CO¹³⁺ at a bond length of 0.6: from a local energy fitted at a few configurations to a proof

An electron moves around two fixed nuclei on the z axis: A, of charge 8, at z = −0.3, and B, of charge 6, at z = 0.3. Its distances are a from A and b from B. E is the ground-state energy. In atomic units, without the constant Coulomb energy between A and B,
  H = −∇²/2 + V, with V = −8/a − 6/b.
A large variational calculation gives E ≈ −42.2810 (computed), and the continuum starts at 0. The task is to prove a lower bound without a basis set.

Use the prolate spheroidal coordinates λ = 5(a + b)/3 and μ = 5(a − b)/3, and let p = λ² − μ², so that λ ≥ 1, −1 ≤ μ ≤ 1 and V = 20μ/(3p) − 140λ/(3p). The lowest state is unique and has no nodes, so it is a function of λ and μ. With Δ = ∇²,
  |∇λ|² = 100(λ² − 1)/(9p), |∇μ|² = 100(1 − μ²)/(9p), ∇λ·∇μ = 0, Δλ = 200λ/(9p), Δμ = −200μ/(9p).

The local energy of φ = exp(−S) is
  W = Hφ/φ = V + ΔS/2 − |∇S|²/2.
For any state ψ of this form, integration by parts gives ⟨ψ|H − W|ψ⟩ = ∫|∇ψ − ψ∇φ/φ|²/2 ≥ 0, so E ≥ inf W (Barta's inequality). Here S must be finite inside the region. It may have cusps, but no kink across a surface, which would add a delta function to W. It is easy to choose the coefficients that maximize the lowest W on a sample of configurations, but that proves nothing, since the optimum tends to push W down wherever it is not sampled. So minimize W numerically to find a counterexample, a simple configuration where W is lower, add it to the sample, and optimize again. The coefficients are rounded one at a time, optimizing the rest again. Rounding can lower W a little. The final bound is a round number just below inf W, and its gap to E comes from the printed numbers. Where W can diverge, the constraint is that its leading coefficient is not negative. Limits are for ε → 0⁺.

Take S = αλ + βμ + γ/(3 − μ) + δ ln(0.5 + μ²), for which
  W = −50α²(λ² − 1)/(9p) + 20(5α − 21)λ/(9p) + 20(3 − 5β)μ/(9p) + 100δ(1 − μ²)/(9p(0.5 + μ²)) − 200δμ²/(9p(0.5 + μ²)) − 200δμ²(1 − μ²)/(9p(0.5 + μ²)²) − 100γμ/(9p(3 − μ)²) + 100γ(1 − μ²)/(9p(3 − μ)³) − 50(1 − μ²)(β + 2δμ/(0.5 + μ²) + γ/(3 − μ)²)²/(9p).
The last two terms of S were picked by scanning about 35 simple ones, with constants sized from the variational wave function. That scan already optimized S over all configurations, and proved E ≥ −42.95 with
  S = 2.52λ + 2.864μ − 15/(3 − μ) − 0.29 ln(0.5 + μ²).
Here the coefficients are found again from a sample, and the known optimum's gap to E sets how finely to round, and when to stop.

Begin with a sample of typical configurations, drawn at random from the variational wave function and moved to the nearest points of a coarse grid:
  λ = 1, μ = −0.5 (between A and B, 0.15 from A): W ≈ −66.667 + 14.815α + 7.4074β + 0.86384γ − 4.9383δ − (2.357β + 0.19241γ − 3.1427δ)²
  λ = 1.5, μ = 0 (in the midplane): W ≈ −31.111 + 7.4074α + 0.1829γ + 9.8765δ − (1.7568α)² − (1.5713β + 0.17459γ)²
  λ = 1.5, μ = −1 (on the axis, 0.15 from A): W = −50α²/9 + 40α/3 + 80β/9 + 5γ/9 − 320δ/27 − 184/3
  λ = 1.5, μ = −0.5 (0.30 from A): W ≈ −36.667 + 8.3333α + 2.7778β + 0.32394γ − 1.8519δ − (1.8634α)² − (1.4434β + 0.11783γ − 1.9245δ)²
  λ = 1.25, μ = −0.5 (0.23 from A): W ≈ −47 + 10.6α + 4.23β + 0.494γ − 2.82δ − (1.54α)² − (1.78β + 0.145γ − 2.38δ)²

Round 1. The best coefficients for the sample are about δ = 4.2, γ = −94.7, β = 14.045 and α = 2.16, and the lowest W in it is then −36.01. That is above the computed E, so W must be lower somewhere else.
A counterexample is λ = 1, μ = ε − 1 (at A), where
  εW → 50α/9 + 50β/9 + 25γ/72 − 200δ/27 − 80/3.
With these coefficients that is −0.63, so W → −∞. Add it to the sample.

Round 2. The best coefficients for the sample are about δ = 4.2, γ = −96.3, β = 14.196 and α = 2.223, and the lowest W in it is then −36.24. That is above the computed E, so W must be lower somewhere else.
A counterexample is λ = 1, μ = 0.5 (between A and B, 0.15 from B), where
  W ≈ −57.78 + 14.81α − 7.407β − 0.4741γ − 4.938δ − (2.357β + 0.3771γ + 3.143δ)².
With these coefficients that is −212. Add it to the sample.

Round 3. The best coefficients for the sample are about δ = 0.22, γ = −29, β = 4.438 and α = 2.468, and the lowest W in it is then −41.55. That is above the computed E, so W must be lower somewhere else.
A counterexample is λ = 1, μ = −0.99 (between A and B, 0.0030 from A), where
  W ≈ −2676.72 + 558.347α + 552.764β + 34.896γ − 741.893δ − (2.35702β + 0.148053γ − 3.1531δ)².
With these coefficients that is −50.71. Add it to the sample.

Round 4. The best coefficients for the sample are about δ = 0.23, γ = −29, β = 4.46 and α = 2.477, and the lowest W in it is then −41.60. That is above the computed E, so W must be lower somewhere else.
A counterexample is λ = 1, μ = −0.9 (between A and B, 0.030 from A), where
  W ≈ −277.193 + 58.4795α + 52.6316β + 3.64764γ − 74.3253δ − (2.35702β + 0.154965γ − 3.23866δ)².
With these coefficients that is −48.29. Add it to the sample.

Round 5. The best coefficients for the sample are about δ = 0.097, γ = −19.2, β = 3.683 and α = 2.523, and the lowest W in it is then −42.14. That is above the computed E, so W must be lower somewhere else.
A counterexample is λ = 1, μ = 1 − ε (at B), where
  εW → 50α/9 − 50β/9 − 25γ/18 − 200δ/27 − 20.
With these coefficients that is −0.50, so W → −∞. Add it to the sample.

Round 6. The best coefficients for the sample are about δ = 0.11, γ = −20, β = 3.754 and α = 2.526, and the lowest W in it is then −42.15. That is above the computed E, so W must be lower somewhere else.
A counterexample is λ = 1, μ = 0.9 (between A and B, 0.030 from B), where
  W ≈ −214.04 + 58.48α − 52.632β − 10.735γ − 74.325δ − (2.357β + 0.53447γ + 3.2387δ)².
With these coefficients that is −59.6. Add it to the sample.

Round 7. The best coefficients for the sample are about δ = 0.22, γ = −25.2, β = 4.248 and α = 2.544, and the lowest W in it is then −42.22. That is above the computed E, so W must be lower somewhere else.
A counterexample is λ = 1, μ = 0.8 (between A and B, 0.060 from B), where
  W ≈ −114.815 + 30.8642α − 24.6914β − 4.05803γ − 35.8515δ − (2.35702β + 0.486988γ + 3.3081δ)².
With these coefficients that is −49.16. Add it to the sample.

Round 8. The best coefficients for the sample are about δ = −0.012, γ = −22.2, β = 3.716 and α = 2.532, and the lowest W in it is then −42.35.
A counterexample is λ = 1.1, μ = −0.8 (0.090 from A), where
  W ≈ −99.415 + 21.442α + 15.595β + 1.2078γ − 22.643δ − (1.4307α)² − (1.8732β + 0.12972γ − 2.629δ)².
With these coefficients that is −43.75. Add it to the sample.

Round 9. The best coefficients for the sample are about δ = −0.29, γ = −14.3, β = 2.79 and α = 2.518, and the lowest W in it is then −42.69.
A counterexample is λ = 1.03, μ = −1 (on the axis, 0.0090 from A), where
  W ≈ −898.74 + 187.92α + 182.45β + 11.403γ − 243.26δ − (2.357α)².
With these coefficients that is −44.26. Add it to the sample.

Round 10. The best coefficients for the sample are about δ = −0.27, γ = −14.7, β = 2.85 and α = 2.523, and the lowest W in it is then −42.70.
A counterexample is λ = 1.2, μ = −1 (on the axis, 0.060 from A), where
  W = −50α²/9 + 1000α/33 + 2500β/99 + 625γ/396 − 10000δ/297 − 4700/33.
With these coefficients that is −43.47. Add it to the sample.

Round 11. The best coefficients for the sample are about δ = −0.19, γ = −16.4, β = 3.093 and α = 2.544, and the lowest W in it is then −42.74.
A counterexample is λ = 1.2, μ = 0.9 (0.090 from B), where
  W ≈ −79.365 + 21.164α − 15.873β − 3.2375γ − 22.416δ − (1.9698α)² − (1.2944β + 0.29352γ + 1.7786δ)².
With these coefficients that is −43.69. Add it to the sample.

Round 12. The best coefficients for the sample are about δ = −0.21, γ = −16.6, β = 3.075 and α = 2.544, and the lowest W in it is then −42.77.
A counterexample is λ = 1.3, μ = −0.9 (0.12 from A), where
  W ≈ −75.758 + 16.414α + 11.364β + 0.78756γ − 16.048δ − (2.0871α)² − (1.0952β + 0.072006γ − 1.5049δ)².
With these coefficients that is −43.15. Add it to the sample.

Round 13. The best coefficients for the sample are about δ = −0.26, γ = −15.5, β = 2.94 and α = 2.516, and the lowest W in it is then −42.89.
A counterexample is λ = 1.2, μ = −0.8 (0.12 from A), where
  W ≈ −76.667 + 16.667α + 11.111β + 0.86059γ − 16.133δ − (1.748α)² − (1.5811β + 0.1095γ − 2.2191δ)².
With these coefficients that is −43.00. Add it to the sample.

Round 14. The best coefficients for the sample are about δ = −0.283, γ = −15, β = 2.874 and α = 2.52, and the lowest W in it is then −42.94.
No configuration is much lower now. With S = 2.52λ + 2.874μ − 15/(3 − μ) − 0.283 ln(0.5 + μ²), the inequality W ≥ −42.96, with its denominators cleared, was verified rigorously for all configurations by Bernstein subdivision. That proves E ≥ −42.96, which leaves a gap of 0.68 to the computed E. This bound is worse than the −42.95 that the scan had already proved. Without rounding, the lowest W in the sample could reach −42.92 (computed). So no coefficients can give more than about that, and the rest of the gap needs more terms.